Lowest level of a quantum-well structure with 200 meV barriers

In this cross-section the outer rectangles reach to infinity. The inner columns are 4, 5 and 3 nm wide, and the inner rows, from the top, 5 and 5 nm high.

  1    2   [3]   4    5
 [6]  [7]  [8]  [9] [10]
 11  [12] [13] [14]  15
 16  [17]  18   19   20

Brackets mark the well material, with V = 0 and effective mass m = 0.2. Elsewhere V = 200 meV and m = 0.22. Bound the lowest level E of −∇·c∇ + V in the plane, where c = (38.1/m) meV·nm², and its binding energy below the continuum of the quantum wells. Where is the coarse lower bound's slack?

Bounds, including those on the binding energy, are rounded outwards (lower ones down, upper ones up). Gaps and binding energies come from the printed bounds.

In meV and nm, c = 190.5 in the well and 173.2 outside. Motion along any one column or row costs at least that line's one-dimensional lowest level ε.

line | well widths | ε ≥
column 1, 6, 11, 16 | 5 nm | 37.2
column 2, 7, 12, 17 | unbounded | 0
column 3, 8, 13, 18 | unbounded | 0
column 4, 9, 14, 19 | 10 nm | 12.9
column 5, 10, 15, 20 | 5 nm | 37.2
row 1, 2, 3, 4, 5 | 5 nm | 37.2
row 6, 7, 8, 9, 10 | unbounded | 0
row 11, 12, 13, 14, 15 | 12 nm | 9.5
row 16, 17, 18, 19, 20 | 4 nm | 50.1

The outermost lines put the continuum's edge between 37.2615 and 37.2616. With ε as the potential along the other axis, and the smaller c throughout, the adiabatic bound is E ≥ 7.8 by columns and 12.2 by rows. Hard walls around a 12×10 nm rectangle give E ≤ 190.5×61π²/3600 ≤ 31.9, already a bound state.

Hersch's method gives each shared border its own number p, and adds p∫ψ² over that border to the energy on one side and −p∫ψ² on the other, which changes nothing in total. Each rectangle then separates into intervals with these Robin coefficients at their ends (c∂ψ/∂n + pψ = 0), and E is at least the lowest rectangle's level. The table gives each interval's two coefficients and its ground state, with rounded constants and coordinates measured within the rectangle, and adds up the exact levels, each rounded down.

rectangle | x ends: ground state | y ends: ground state | level ≥
1 | (open, −10): exp(0.0577x) | (−177, open): exp(−1.02y) | 200 − 0.6 − 181.0 = 18.4
2 | (10, −117): cosh(0.681x + 0.085) | (−133, open): exp(−0.768y) | 200 − 80.3 − 102.2 = 17.5
3 | (117, 126): sin(0.403(5−x) + 0.55) | (−51, open): exp(−0.268y) | 30.9 − 13.7 = 17.2
4 | (−126, 21): cosh(0.740(3−x) + 0.17) | (−123, open): exp(−0.710y) | 200 − 94.9 − 87.4 = 17.7
5 | (−21, open): exp(−0.121x) | (−176, open): exp(−1.02y) | 200 − 2.6 − 178.9 = 18.5
6 | (open, −52): exp(0.273x) | (93, 177): sin(0.407(5−y) + 0.41) | −14.2 + 31.5 = 17.3
7 | (52, −21): sin(0.0932x + 0.33) | (13, 133): sin(0.284(5−y) + 0.39) | 1.6 + 15.3 = 16.9
8 | (21, 28): cos(0.215x − 0.47) | (6, 51): cos(0.211y − 0.15) | 8.7 + 8.4 = 17.1
9 | (−28, 54): sin(0.0580(3−x) + 0.20) | (19, 123): sin(0.294(5−y) + 0.43) | 0.6 + 16.4 = 17.0
10 | (−54, open): exp(−0.283x) | (101, 176): sin(0.412(5−y) + 0.42) | −15.4 + 32.3 = 16.9
11 | (open, −151): exp(0.872x) | (11, −93): cosh(0.541y + 0.12) | 200 − 131.7 − 50.7 = 17.6
12 | (151, −10): sin(0.263x + 0.32) | (63, −13): sin(0.144y + 0.41) | 13.2 + 3.9 = 17.1
13 | (10, 27): cos(0.186x − 0.28) | (163, −6): sin(0.234y + 0.27) | 6.5 + 10.4 = 16.9
14 | (−27, 146): sin(0.246(3−x) + 0.31) | (192, −19): sin(0.177y + 0.17) | 11.5 + 5.9 = 17.4
15 | (−146, open): exp(−0.843x) | (64, −101): cosh(0.584y + 0.75) | 200 − 123.1 − 59.1 = 17.8
16 | (open, −177): exp(1.02x) | (open, −11): exp(0.0635y) | 200 − 181.0 − 0.7 = 18.3
17 | (177, 67): sin(0.447x + 0.45) | (open, −63): exp(0.331y) | 38.0 − 20.9 = 17.1
18 | (−67, −8): cosh(0.404(5−x) − 0.11) | (open, −163): exp(0.941y) | 200 − 28.4 − 153.5 = 18.1
19 | (8, 166): sin(0.422(3−x) + 0.41) | (open, −192): exp(1.11y) | 200 + 30.8 − 212.9 = 17.9
20 | (−166, open): exp(−0.959x) | (open, −64): exp(0.370y) | 200 − 159.2 − 23.7 = 17.1

Hence E ≥ 16.9, set by rectangles 7, 10 and 13. Subdividing tightens this. Each row below uses the optimal p on its grid for the lower bound, and Rayleigh–Ritz with piecewise biquadratic functions for the upper one. Those end in exponential tails.

parts per inner side | per open side | numbers p | lower | upper | gap/binding | time
1 | 1 | 31 | 17.15 | 19.27 | 11% | 9 ms
2 | 2 | 142 | 17.51 | 17.83 | 1.6% | 30 ms
4 | 4 | 604 | 17.675 | 17.762 | 0.45% | 90 ms
8 | 8 | 2488 | 17.731 | 17.754 | 0.12% | 0.6 s
16 | 17 | 10676 | 17.7472 | 17.7528 | 0.029% | 5.1 s

It binds by 19.5087 to 19.5144 meV (the table divides by the first), where the adiabatic bound allows 25.1 and the certificate 20.4.

With undivided rectangles, the best p makes all 20 levels equal, and their Lagrange multipliers act as probabilities. On the best trial state the 20 inequalities have a total slack of 17.7528 − 17.15 ≈ 0.60. The shares, uncertified, are:

rectangle | multiplier | trial probability | slack
8 | 30.3% | 31.5% | 9.2%
13 | 21.1% | 22.0% | 3.7%
7 | 12.7% | 12.8% | 8.5%
12 | 10.0% | 9.8% | 6.1%
9 | 8.4% | 8.3% | 5.8%
14 | 4.8% | 4.9% | 2.9%
3 | 5.3% | 4.5% | 8.3%
10 | 2.4% | 2.0% | 4.0%
6 | 2.4% | 1.9% | 4.6%
17 | 1.0% | 0.7% | 3.0%
2 | 0.3% | 0.4% | 12.3%
4, 11 (each) | 0.3% | 0.3% | 8.4%
18 | 0.3% | 0.3% | 5.5%
15 | 0.2% | 0.2% | 7.5%
1 | 0.1% | <0.1% | 0.5%
the other four together | 0.1% | 0.1% | 1.3%